Casimir inequalities for the spin-(3/2, 1, 1) Heisenberg diamond chain with bonds between its nodes

Each cell n ∈ ℤ has spins aₙ, bₙ and cₙ of lengths 3/2, 1 and 1 (ħ = 1), and

H = Σₙ [aₙ·bₙ + aₙ·cₙ + bₙ·aₙ₊₁ + cₙ·aₙ₊₁ + 2 (bₙ·cₙ + aₙ·aₙ₊₁)].

Bound the ground-state energy per cell, e, in exact rationals by adding angular momenta.

Bounds are rounded outwards (lower ones down, upper ones up). The gap and percentages come from the printed bounds, and the one after “at most” is rounded up.

Averaged over n, let x = ⟨aₙ·bₙ + aₙ·cₙ + bₙ·aₙ₊₁ + cₙ·aₙ₊₁⟩/4, y = ⟨bₙ·cₙ⟩ and z = ⟨aₙ·aₙ₊₁⟩, so that e = 4x + 2y + 2z. A block here is two groups of spins, with one coupling inside each and one between them. The pairs in a group of total length A add up to [A(A + 1) − Σs(s + 1)]/2, and groups of lengths A ≥ B have a scalar product in [−B(A + 1), AB]. A block's lowest level, averaged over its images under the lattice's symmetries, is a linear inequality on the means, and a linear program combines these.

Single bonds give x ≥ −5/2, y ≥ −2 and z ≥ −15/4, so e ≥ −10 − 4 − 15/2 = −43/2 = −21.5.

Blocks of three spins:
- With b₁ + c₁ of length 0, 1 or 2, 2 a₁·(b₁ + c₁) + 5 b₁·c₁ is at least 0 − 10 = −10, −5 − 5 = −10 or −9 + 5 = −4, so 4x + 5y ≥ −10 (the last optimum had −20).
- With a₁ + a₂ of length 0, 1, 2 or 3, b₁·(a₁ + a₂) + 2 a₁·a₂ is at least 0 − 15/2 = −15/2, −2 − 11/2 = −15/2, −3 − 3/2 = −9/2 or −4 + 9/2 = 1/2, so x + z ≥ −15/4 (was −25/4).
- (a₁ + b₁ + a₂)² ≥ 0 puts its three pairs' sum at or above (0 − 2×15/4 − 2)/2, so 2x + z ≥ −19/4 (was −35/4).
Then e = (2/5)(4x + 5y) + (8/5)(x + z) + (2/5)(2x + z) ≥ −4 − 6 − 19/10 = −119/10 = −11.9. An optimal point is x = −1, y = −6/5, z = −11/4.

Blocks of up to four spins:
- Of the 12 choices of length for a₁ + a₂ and b₁ + c₁, 3 (a₁ + a₂)·(b₁ + c₁) + a₁·a₂ + 6 b₁·c₁ is least at (0, 0), (2, 1), (3, 1) and (3, 2), the first giving 0 − 15/4 − 12 = −63/4, so 12x + 6y + z ≥ −63/4 (was −439/20).
- a₂·(a₁ + a₃) ≥ −3/2×(3 + 1), so z ≥ −3.
Then e = (1/3)(12x + 6y + z) + (5/3)z ≥ −21/4 − 5 = −41/4 = −10.25. An optimal point is x = −1/4, y = −13/8, z = −3. Such blocks of five or six gain nothing in x, y and z alone.

Bring in the uncoupled p = ⟨aₙ·bₙ₊₁ + aₙ·cₙ₊₁ + bₙ·aₙ₊₂ + cₙ·aₙ₊₂⟩/4 and q = ⟨aₙ·aₙ₊₂⟩, which must cancel in the end:
- With a₁ + b₁ + c₁ + a₃ of length 0, 1, 2, 3, 4 or 5, 2 a₂·(a₁ + b₁ + c₁ + a₃) + a₁·b₁ + a₁·c₁ + a₁·a₃ + b₁·c₁ + b₁·a₃ + c₁·a₃ is at least −23/4, −39/4, −47/4, −47/4, −43/4 or −35/4, so 6x + y + 4z + 2p + q ≥ −47/4.
- With a₁ + b₁ + c₁ of length ½, 3/2, 5/2 or 7/2, −a₃·(a₁ + b₁ + c₁) + a₁·b₁ + a₁·c₁ + b₁·c₁ is at least −3/4 − 7/2 = −17/4, −9/4 − 2 = −17/4, −15/4 + 1/2 = −13/4 or −21/4 + 4 = −5/4, so 2x + y − 2p − q ≥ −17/4.
Then e = (1/4)(4x + 5y) + (3/8)(6x + y + 4z + 2p + q) + (3/8)(2x + y − 2p − q) + (1/2)z ≥ −5/2 − 141/32 − 51/32 − 3/2 = −10. An optimal point is x = 0, y = −2, z = −3, p = 0, q = 9/4.

All two-group blocks of up to six among seven consecutive spins (ordered a₁, b₁, c₁, a₂, …), with 9 unknowns, stay at −10. The uncoupled p and q were picked with hindsight, by trying subsets of the means in this program's certificate.

From above, take products of blocks in which two groups at full length are coupled to their least total spin. The projection theorem gives the moments, and a bond between blocks has their product. Periods of 1, 2 and 3 cells were searched.
- Single spins, repeated every two cells: point a₁, c₁, b₂ up and b₁, a₂, c₂ down. Then x = (−4×3/2 + 4×3/2)/8 = 0, y = −1 and z = −9/4, so e ≤ −13/2 = −6.5.
- Pairs, repeated every two cells: couple b₁ with c₁ to a singlet, so that ⟨b₁·c₁⟩ = −2; likewise b₂ with c₂; point a₁ up and a₂ down. Then x = 0, y = −2 and z = −9/4, so e ≤ −17/2 = −8.5.
- Up to four spins: nothing lower was found.

Numerically, weighted clusters of 7 spins certify e ≥ −10.00001 (0.05 s for the best cluster tried), and a matrix-product state of bond dimension 32 certifies e ≤ −9.649 (3 s). The gap between the rational bounds −10 and −17/2 is 1.50, about 16% of |e| ≈ 9.649. By the numerical bounds, the rational lower bound's own error is at most 24% of that gap.

The matrix-product state has x = 0.000, y = −2.000, z = −2.825, p = 0.000 and q = 1.868 (uncertified). Its excess over −10, which includes its own error, is the sum of each inequality's slack times its multiplier:

inequality | slack | multiplier | product
4x + 5y ≥ −10 | 0.000 | 1/4 | 0.000
6x + y + 4z + 2p + q ≥ −47/4 | 0.318 | 3/8 | 0.119
2x + y − 2p − q ≥ −17/4 | 0.382 | 3/8 | 0.143
z ≥ −3 | 0.175 | 1/2 | 0.088

These products, from the rounded means, add up to 0.350.

With coupling J on the y and z bonds, e = 4x + Jy + Jz. Keep to coupled pairs. Other blocks then matter too, and give x ≥ −15/8, 6x + z ≥ −39/4, 6x + 2y + z ≥ −31/4, 4x + z ≥ −27/4, 8x + y + 3z ≥ −53/4 and x + y ≥ −2.

J | optimal x, y, z | e ≥
0 to 2/3 | −15/8, 1, 3/2 | −15/2 + (5/2)J
2/3 to 1 | −3/2, 1, −3/4 | −6 + (1/4)J
1 to 4/3 | −3/8, −5/4, −3 | −3/2 − (17/4)J
4/3 to 2 | −1/4, −13/8, −3 | −1 − (37/8)J
2 to 4 | −1/8, −15/8, −3 | −1/2 − (39/8)J